Bounds on ground-state correlations in the Kondo lattice model on the honeycomb lattice at n = 1

Spin-½ electrons move on an infinite two-dimensional lattice with sites A and B in each cell. Each site i also has a localized spin ½, labelled i′. Each cell's bonds, with the far end's cell offset in brackets, are A–B, B–A(1,0), B–A(0,1). Each site has three bonds.

  H = −Σ_bonds t T_ij + Σ_sites J_K S_i·S_i′,

with T_ij = Σ_σ (c†_iσ c_jσ + h.c.), q_i = n_i − 1 and S_i the spin at i. Here t = 1 and J_K = 1. There is n = 1 electron per site, and e is the ground-state energy per site. What can be proved about ⟨S(A00)·S(A00′)⟩ and ⟨q(A00)²⟩ and about other local means, in any ground state averaged over the translations and point symmetries of H? Sites are named by position, so B10 is site B of cell (1,0).

Bounds and proved ranges are rounded outwards (lower ends down, upper ends up). Percentages and ratios come from the printed numbers.

Averaging also over spin rotations and the particle–hole symmetry changes none of the means bounded here. The state's expectation values (moments) have the given density, and obey four more kinds of constraint. Minimizing and maximizing a mean over all symmetric moments that do so is a semidefinite program, whose dual certifies the range.

Positivity: ⟨O†O⟩ ≥ 0 for every O on one bond, and for all linear combinations of the following. Operators are taken from windows: those of radius 0 to 3, counted in bonds, around the sites A00 B00 A01 hold 3, 8, 17 and 28 sites. The largest supplies c_i; {b_i, S_i′ c_i}. That of radius 1 supplies S_i; {n_i, n_i², S_i S_i′}; c_i c_i; c†_i c_j; c_i c_j; q_i c_j; S_i c_j; c†_i c_j c_j; S_i S_j. Here a pair i, j is a bond; b_iσ = (2n_i,−σ − 1)c_iσ. Adjoints and all spin components are included, and an index may be primed. These involve 836 moments and give e ≥ −1.6871.

Energy: a ground state lies below every trial state. Uncorrelated sites, filled at random so as to minimize just the on-site terms, have energy −0.75. A Fermi sea among frozen local spins (hardly any net spin) gives e ≤ −1.6005. Separate strips holding 13/15 of the bonds, in matrix-product states of bond dimension 120, give e ≤ −1.5369. So the moments' energy is held below −1.6005.

Stationarity: ⟨[H, O]⟩ = 0 for every number-conserving O. A search among O of low degree gave twelve independent equations with no new moments, raising the bound to −1.6866.

Stability: the state is a ground state of H − μN for some chemical potential μ, so ⟨O†[H − μN, O]⟩ ≥ 0. This is imposed for linear combinations of one-site operators from the window of radius 1. Particle–hole symmetry allows μ = 0, so they may add or remove particles. For Hermitian O it is the sum rule ⟨[O, [H, O]]⟩ ≥ 0:
  O = q(A00) gives 3⟨T(A00,B00)⟩ ≥ 0;
  O = Sᶻ(A00) gives −(2/3)⟨S(A00)·S(A00′)⟩ + 0.75⟨T(A00,B00)⟩ ≥ 0.

The table has the proved ranges as constraints are added, and then as some are weakened again.
constraints | ⟨S(A00)·S(A00′)⟩ | ⟨q(A00)²⟩ | seconds
single bonds and energy | −0.686 to 0.216 | 0.048 to 0.924 | <0.1
positivity and energy | −0.448 to −0.012 | 0.248 to 0.608 | 5
+ stationarity | −0.372 to −0.017 | 0.327 to 0.547 | 5
+ stability | −0.371 to −0.059 | 0.337 to 0.546 | 6
no energy ceiling | −0.388 to −0.055 | 0.326 to 0.568 | 5
no energy ceiling and no stability | −0.572 to 0.250 | 0.000 to 1.000 | 4
For ⟨S(A00)·S(A00′)⟩, stationarity narrows the range by 19%, and stability then narrows it by 12%. The ceiling adds little. Without it stability cuts 59% of the range. For ⟨q(A00)²⟩, stationarity narrows the range by 39%, and stability then narrows it by 5.0%. With no ceiling it is 1.2 times as wide, and there stability cuts 76% of the range.

With all constraints, and P_ij = c†_i↑ c†_i↓ c_j↓ c_j↑ + h.c., the proved ranges are these, beside uncertified values.
mean | bonds apart | proved range | best trial state
⟨q(A00)²⟩ | 0 | 0.337 to 0.546 | 0.480
⟨T(A00,B00)⟩ | 1 | 0.820 to 1.043 | 1.034
⟨S(A00)·S(A00′)⟩ | 0 | −0.371 to −0.059 | −0.050
⟨S(A00)·S(B00)⟩ | 1 | −0.184 to −0.019 | −0.110
⟨S(A00′)·S(B00′)⟩ | 1 | −0.399 to 0.248 | −0.250
⟨S(A00)·S(A01)⟩ | 2 | −0.117 to 0.177 | 0.010
⟨S(A00′)·S(A01′)⟩ | 2 | −0.369 to 0.250 | 0.250
⟨q(A00) q(B00)⟩ | 1 | −0.282 to 0.023 | −0.134
⟨q(A00) q(A01)⟩ | 2 | −0.141 to 0.219 | −0.001
⟨P(A00,B00)⟩ | 1 | 0.001 to 0.234 | 0.134

The sign of the spin correlation is antiferromagnetic for ⟨S(A00)·S(A00′)⟩ and ⟨S(A00)·S(B00)⟩, and left open for ⟨S(A00′)·S(B00′)⟩, ⟨S(A00)·S(A01)⟩ and ⟨S(A00′)·S(A01′)⟩. The best trial state, which need not be stationary or stable, lies outside the range for ⟨S(A00)·S(A00′)⟩. The energy itself is known to 10% of the 0.8505 gained over the uncorrelated sites: −1.6866 ≤ e ≤ −1.6005.